Three-spin clusters in a Heisenberg magnet on a graph of nine sites and nine bonds

Site i has spin sᵢ and spin vector Sᵢ (ħ = 1). Enclose the lowest eigenvalue E₀ of
  (a) H = 3S₁·S₂ + 3S₂·S₃ + 2S₂·S₄ + 2S₂·S₅ + 2S₄·S₅ + 3S₄·S₆ + 3S₄·S₇ + 3S₅·S₈ + 3S₅·S₉, with all spins 1/2
  (b) H = 2S₁·S₂ + 3S₂·S₃ + 2S₂·S₄ + 2S₂·S₅ + 2S₄·S₅ + 2S₄·S₆ + 3S₄·S₇ + 3S₅·S₈ + 2S₅·S₉, with all spins 1/2
  (c) H = S₁·S₂ + S₂·S₃ + S₂·S₄ + S₂·S₅ + S₄·S₅ + S₄·S₆ + S₄·S₇ + S₅·S₈ + S₅·S₉, with all spins 1/2

Bounds are rounded outwards (lower ones down, upper ones up). Percentages come from the rounded numbers as printed.

(a) Giving each term its own lowest eigenvalue, E₀ ≥ −18. On the doublets of three spins ½, the swaps 2Sᵢ·Sⱼ + ½ act as reflections in mirrors 60° apart. So a cluster with couplings u, v, w has the levels −(u + v + w)/4 ± R/2, with R² = u² + v² + w² − uv − uw − vw, and a quartet at (u + v + w)/4. Split H into these parts:
  3S₁·S₂ + 3S₂·S₃ has R² = 9 + 9 − 9 = 9, minimum −3
  2S₂·S₄ + 2S₂·S₅ + 2S₄·S₅ has R² = 4 + 4 + 4 − 4 − 4 − 4 = 0, minimum −3/2
  3S₄·S₆ + 3S₄·S₇ has R² = 9, minimum −3
  3S₅·S₈ + 3S₅·S₉ has R² = 9, minimum −3
So E₀ ≥ −21/2 = −10.5.

For an upper bound, take the state with
  S₁ + S₃ (spin 1) and S₂ coupled to spin 1/2 up, with scalar product −1 and ⟨S₁ᶻ⟩ = ⟨S₃ᶻ⟩ = 1/3, ⟨S₂ᶻ⟩ = −1/6
  S₆ + S₇ (spin 1) and S₄ coupled to spin 1/2 down, with scalar product −1 and ⟨S₄ᶻ⟩ = 1/6, ⟨S₆ᶻ⟩ = ⟨S₇ᶻ⟩ = −1/3
  S₈ + S₉ (spin 1) and S₅ coupled to spin 1/2 up, with scalar product −1 and ⟨S₅ᶻ⟩ = −1/6, ⟨S₈ᶻ⟩ = ⟨S₉ᶻ⟩ = 1/3
In a group of sites at its largest spin p, Sᵢ acts as sᵢ/p times the group's spin, and an inner bond gives sᵢsⱼ. The moments follow from a rule: if spins p and q are coupled to total spin S with Sᶻ = S, the first has the mean z component [S(S+1) + p(p+1) − q(q+1)]/(2S + 2). A bond between separate factors of the state gives ⟨Sᵢᶻ⟩⟨Sⱼᶻ⟩. This gives ⟨H⟩ = 3·(−1/2) + 3·(−1/2) + 2·(−1/6)·(1/6) + 2·(−1/6)·(−1/6) + 2·(1/6)·(−1/6) + 3·(−1/2) + 3·(−1/2) + 3·(−1/2) + 3·(−1/2) = −163/18 ≤ −9.0555.

Hence −10.5 ≤ E₀ ≤ −9.0555, a gap of 16% of the trial energy's depth below the spectrum's mean (at 0). Numerically (uncertified) E₀ ≈ −9.4118, so the lower bound has 75% of the slack.

(b) Term by term, E₀ ≥ −63/4. Split H into these parts:
  2S₁·S₂ + 3S₂·S₃ has R² = 4 + 9 − 6 = 7, minimum −5/4 − √7/2
  2S₂·S₄ + 2S₂·S₅ + 2S₄·S₅ has R² = 0, minimum −3/2
  2S₄·S₆ + 3S₄·S₇ has R² = 7, minimum −5/4 − √7/2
  3S₅·S₈ + 2S₅·S₉ has R² = 9 + 4 − 6 = 7, minimum −5/4 − √7/2
So E₀ ≥ −21/4 − 3√7/2 ≥ −9.2187.

For an upper bound, take 3a − 2b − c + d, where a = (1,6)(2,3)(4,7)(5,8), b = (1,2)(3,7)(4,6)(5,8), c = (1,3)(2,4)(5,8)(6,7), d = (1,6)(2,3)(4,7)(5,9) are products of singlets (↑↓ − ↓↑)/√2, with the free spin up. Between two of them, Sᵢ·Sⱼ is −3/4 or 3/4 times the overlap if their bonds link i to j in an odd or even number of steps, and otherwise 0. So
  ⟨a|H|a⟩ = (3/4)(−3 − 3 − 3) = −27/4
  ⟨a|b⟩ = −1/4, ⟨a|H|b⟩ = (−3/16)(−2 − 3 − 2 − 2 − 3 − 3) = 45/16
  ⟨a|c⟩ = 1/4, ⟨a|H|c⟩ = (3/16)(2 − 3 − 2 + 2 − 3 − 3) = −21/16
  ⟨a|d⟩ = 1/2, ⟨a|H|d⟩ = (3/8)(−3 − 3 − 3 − 2) = −33/8
  ⟨b|H|b⟩ = (3/4)(−2 − 2 − 3) = −21/4
  ⟨b|c⟩ = −1/4, ⟨b|H|c⟩ = (−3/16)(−2 + 3 − 2 − 2 + 3 − 3) = 9/16
  ⟨b|d⟩ = −1/8, ⟨b|H|d⟩ = (−3/32)(−2 − 3 − 2 − 2 − 3 − 3 − 2) = 51/32
  ⟨c|H|c⟩ = (3/4)(−2 − 3) = −15/4
  ⟨c|d⟩ = 1/8, ⟨c|H|d⟩ = (3/32)(2 − 3 − 2 + 2 − 3 − 3 − 2) = −27/32
  ⟨d|H|d⟩ = (3/4)(−3 − 3 − 2) = −6
and ⟨H⟩ = [9·(−27/4) − 12·(45/16) − 6·(−21/16) + 6·(−33/8) + 4·(−21/4) + 4·(9/16) − 4·(51/32) − 15/4 − 2·(−27/32) − 6]/[9 − 12·(−1/4) − 6·(1/4) + 6·(1/2) + 4 + 4·(−1/4) − 4·(−1/8) + 1 − 2·(1/8) + 1] = −7.71.

Hence −9.2187 ≤ E₀ ≤ −7.71, a gap of 20% of the trial energy's depth below the spectrum's mean (at 0). Numerically E₀ ≈ −8.1415, so the lower bound has 71% of the slack.

(c) Term by term, E₀ ≥ −27/4. Split H into these parts:
  S₁·S₂ + S₂·S₃ has R² = 1 + 1 − 1 = 1, minimum −1
  S₂·S₄ + S₂·S₅ + S₄·S₅ has R² = 1 + 1 + 1 − 1 − 1 − 1 = 0, minimum −3/4
  S₄·S₆ + S₄·S₇ has R² = 1, minimum −1
  S₅·S₈ + S₅·S₉ has R² = 1, minimum −1
So E₀ ≥ −15/4 = −3.75.

For an upper bound, take the state with
  S₁ + S₃ (spin 1) and S₂ coupled to spin 1/2 up, with scalar product −1 and ⟨S₁ᶻ⟩ = ⟨S₃ᶻ⟩ = 1/3, ⟨S₂ᶻ⟩ = −1/6
  S₆ + S₇ (spin 1) and S₄ coupled to spin 1/2 down, with scalar product −1 and ⟨S₄ᶻ⟩ = 1/6, ⟨S₆ᶻ⟩ = ⟨S₇ᶻ⟩ = −1/3
  S₈ + S₉ (spin 1) and S₅ coupled to spin 1/2 up, with scalar product −1 and ⟨S₅ᶻ⟩ = −1/6, ⟨S₈ᶻ⟩ = ⟨S₉ᶻ⟩ = 1/3
This gives ⟨H⟩ = −1/2 − 1/2 + (−1/6)·(1/6) + (−1/6)·(−1/6) + (1/6)·(−1/6) − 1/2 − 1/2 − 1/2 − 1/2 = −109/36 ≤ −3.0277.

Hence −3.75 ≤ E₀ ≤ −3.0277, a gap of 24% of the trial energy's depth below the spectrum's mean (at 0). Numerically E₀ ≈ −3.2582, so the lower bound has 68% of the slack.